Casimir bounds for Mn₇Fe₄ as an 11-site fragment of the body-centred cubic lattice

Sites 1, 2, 3, 10 are Fe³⁺ (s = 5/2); sites 4…9, 11 are Mn³⁺ (s = 2). H = Σ J Sᵢ·Sⱼ over 18 bonds (model values, cm⁻¹):
J = 50 on 1–3, 2–3
J = 10 on 1–4, 2–4, 3–5, 3–6, 3–7, 3–8, 5–10, 6–10, 7–10, 8–10
J = 6 on 4–7, 4–8, 5–9, 6–11, 7–9, 8–11
Bound E₀, the lowest of its 1.0×10⁸ energies, by splitting H into solvable pieces.

Bounds are rounded outwards (lower ones down, upper ones up). Gaps, the slack and its shares come from the printed numbers.

If H is a sum of pieces, E₀ is at least the sum of their lowest eigenvalues. S(A) sums the spins on the sites A, so S(A)² = Σ s(s+1) + 2Σ Sᵢ·Sⱼ. Two such spins of sizes a and b, coupled to c (written a ⊗ b → c), have S(A)·S(B) = [c(c+1) − a(a+1) − b(b+1)]/2. Images are under the 4 symmetries generated by (1 2) and (5 6)(7 8)(9 11).

Minimizing each bond, E₀ ≥ −2×50×(5/2)×(5/2 + 1) − 10×10×2×(5/2 + 1) − 6×6×2×(2 + 1) = −1791. That would need S₃·S(1,2,5,6,7,8) = −2×8.75 − 4×7 = −45.5, below its minimum −35.

A star is a site with some of its neighbours. A linear program shares the couplings among stars:
  10 S₃·S(1,2,5,8) ≥ −10×(5/2)×(9 + 1) = −250; likewise S₃·S(1,2,6,7)
  2 S₄·S(1,2,7,8) ≥ −2×2×(9 + 1) = −40
  10 S₁₀·S(5,6,7,8) ≥ −10×(5/2)×(8 + 1) = −225
  4 S₄·S(1,2,7) ≥ −4×2×(7 + 1) = −64; likewise S₄·S(1,2,8)
  30 S₃·S(1,2) ≥ −30×(5/2)×(5 + 1) = −450
  6 S₉·S(5,7) ≥ −6×2×(4 + 1) = −60; likewise S₁₁·S(6,8)
Pairs in several pieces get their full J: 30 + 2×10 = 50 on 1–3; 2×4 + 2 = 10 on 1–4; 4 + 2 = 6 on 4–7 (and pairs equivalent by symmetry). So E₀ ≥ −2×250 − 40 − 225 − 2×64 − 450 − 2×60 = −1463. Bicliques such as S(3,4)·S(1,2,7,8) gain nothing.

Any state's mean energy bounds E₀ from above. A collinear state with 3, 4, 9, 10, 11 down satisfies every bond and gives −2×312.5 − 10×50 − 6×24 = −1269. In a coupled state Sᵢ acts as gᵢS(A) (projection theorem), with g = 1 at first. Joining A to B adds the energy K times the product S(A)·S(B), where K = Σ J gᵢgⱼ over the bonds between them:
  Align S(1,2) to 5: g = 1/2.
  Align S(3,4,9) to 13/2: g = 4/13 for s = 2 and 5/13 for s = 5/2.
  Align S(5,6,7,8) to 8: g = 1/4.
  Align S(10,11) to 9/2: g = 4/9 for s = 2 and 5/9 for s = 5/2.
  S(5,6,7,8) with S(10,11), 8 ⊗ 9/2 → 7/2: product (15.75 − 72 − 24.75)/2 = −40.5, K = 4×10×(1/4)×(5/9) + 2×6×(1/4)×(4/9) = 62/9, energy −279; g scales by (72 − 40.5)/15.75 = 2 and −1.
  S(1,2) with S(5,6,7,8,10,11), 5 ⊗ 7/2 → 17/2: product (80.75 − 30 − 15.75)/2 = 17.5, K = 0, energy 0; g scales by (30 + 17.5)/80.75 = 10/17 and 7/17.
  S(1,2,5,6,7,8,10,11) with S(3,4,9), 17/2 ⊗ 13/2 → 2: product (6 − 80.75 − 48.75)/2 = −61.75, K = 2×50×(5/17)×(5/13) + 2×10×(5/17)×(4/13) + 4×10×(7/34)×(5/13) + 4×6×(7/34)×(4/13) = 3936/221, energy −18696/17.
So E₀ ≤ −279 − 18696/17 = −23439/17, with S = 2.

method | certified E₀ | relative gap to −1412.46
18 bonds | ≥ −1791.0 | 27%
+ 113 stars | ≥ −1463.0 | 3.6%
+ 30 bicliques | ≥ −1463.0 | 3.6%
+ mixtures of S(A)², S(B)², S(A)·S(B) on pairs, ≤ 6 connected sites, stars or bicliques (0.2 s) | ≥ −1463.0 | 3.6%
SDP, ⟨O†O⟩ ≥ 0 for O linear in the spins (28 moments, <0.1 s) | ≥ −1815.6 | 29%
SDP, O quadratic (632 moments, 0.5 s) | ≥ −1413.37 | 0.064%
collinear | ≤ −1269.0 | 10%
coupled | ≤ −1378.7 | 2.4%
matrix-product state (80 multiplets kept, S = 2, 3 s) | ≤ −1412.46 | 0

Uncertified ⟨Sᵢ·Sⱼ⟩, averaged over images, in the matrix-product state (coupled state in brackets): −7.30 (−6.99) on 1–3, −5.57 (−5.59) on 1–4, −4.64 (−4.89) on 3–5, −4.71 (−4.89) on 3–7, −4.22 (−3.91) on 4–7, −4.70 (−4.21) on 5–9, −5.57 (−5.63) on 5–10, −4.59 (−4.21) on 7–9, −5.51 (−5.63) on 7–10. The last split's slack, −1412.46 + 1463 = 50.54, divides among its pieces by how far their means in that state (from unrounded correlations) exceed their minima:
piece | mean | minimum | share with images
10 S₃·S(1,2,5,8) | −239.6 | −250 | 41%
30 S₃·S(1,2) | −438.2 | −450 | 23%
6 S₉·S(5,7) | −55.7 | −60 | 17%
4 S₄·S(1,2,7) | −61.4 | −64 | 10%
10 S₁₀·S(5,6,7,8) | −221.6 | −225 | 7%
2 S₄·S(1,2,7,8) | −39.15 | −40 | 2%